The spin of five strongly repelling electrons on a seven-site cluster with 15 bonds

The seven sites have one orbital each, and the 15 bonds are 1–2–3–4–5–6, 1–6, 1–7, 2–5, 2–6, 2–7, 3–6, 3–7, 4–6, 4–7 and 5–7. The Hamiltonian is H = −t Σ hᵢⱼ + U Σ nᵢ↑nᵢ↓, where hᵢⱼ = Σσ (c†ᵢσ cⱼσ + h.c.) hops along a bond. Here t = 1, so energies are in units of t.

This finite Hubbard model holds five electrons, and E(S) is its lowest energy with total spin S. Which spin does the ground state have at large U, and from which U on can that be proved?

Each U that suffices for the proof is rounded up, as are bounds marked ≤. Ratios come from the printed numbers.

The one-electron levels are −4.3663241, −0.6701465, 0 (twice), 0.5497208, 2 and 2.4867498. The fully polarized state fills the lowest five, for an energy of −4.4867 at any U. Let T be the hopping, P project on states with no doubly occupied site, and Q = 1 − P. At U = ∞ only PTP is left.

S | multiplets in P | in Q | lowest of T | lowest of PTP
1/2 | 105 | 385 | −10.0729 | −4.8325
3/2 | 84 | 140 | −9.4028 | −4.9549
5/2 | 21 | 0 | −4.4867 | −4.4867

The quartet wins at U = ∞, and since that state feels no repulsion, its energy E* ≈ −4.9549 is an upper bound at every U. For another spin, let γ be the height of PTP above E*, and κ the depth of T below E*, so that Q(H − E*)Q ≥ U − κ. With B = QTP, the Schur complement shows that this spin lies above E* once U > κ + ‖B(PTP − E*)⁻¹B†‖, and more crudely once U > κ + ‖B‖²/γ. For S = 1/2 the crude value is about 5.1180 + 26.85/0.1224. Keeping all of QHQ gives the exact U at which the spin passes E*. Each value is rounded up and verified (0.2 s in all), and covers every larger U. S = 5/2 has no states in Q, and stays above E*.

S | κ | γ | ‖B‖² | U that suffices: crude | with the resolvent | with all of QHQ
1/2 | 5.1180 | 0.1224 | 26.85 | 225 | 201 | 194

So the ground state is a quartet for every U ≥ 194. The crude test asks for 1.16 times that, and the resolvent for 1.04 times. The quartet's own energy is lower at finite U, and an upper bound found at one U holds for all smaller U. Using it in place of E* extends the proof a step at a time.

from U | E(3/2) ≤ | first other spin to reach it | proved down to U
194 | −5.0425 | 1/2 | 112
112 | −5.1065 | 1/2 | 85.2
85.2 | −5.1539 | 1/2 | 72.3
72.3 | −5.1891 | 1/2 | 64.9
64.9 | −5.2156 | 1/2 | 60.3
60.3 | −5.2353 | 1/2 | 57.2
57.2 | −5.2503 | 1/2 | 55.1

Together these prove S = 3/2 for all U ≥ 55.1, and one more step would gain under 3%. Uncertified values of E(S) − E*, for the spins that depend on U, are:

U | S = 1/2 | S = 3/2
5 | −2.540 | −2.402
10 | −1.670 | −1.497
20 | −0.929 | −0.816
50 | −0.335 | −0.337
100 | −0.112 | −0.170
200 | 0.004 | −0.085
500 | 0.075 | −0.034

Other electron numbers N < 7 go the same way.

N | E* | other S | κ | γ | ‖B‖² | U with the resolvent | with all of QHQ
2 | −7.2766 (S = 0) | 1 | −2.2401 | 2.2401 | 0.00 | 0 | 0
3 | −7.1515 (S = 1/2) | 3/2 | −2.1150 | 2.1150 | 0.00 | 0 | 0
4 | −6.1541 (S = 1) | 0 | 3.9188 | 0.1533 | 25.09 | 127 | 119
4 | the same | 2 | −1.1176 | 1.1176 | 0.00 | 0 | 0
6 | −3.3159 (S = 1) | 0 | 6.7570 | 0.0620 | 30.11 | 464 | 456
6 | the same | 2 | 5.5372 | 0.0949 | 19.03 | 202 | 196
6 | the same | 3 | −0.8292 | 0.8292 | 0.00 | 0 | 0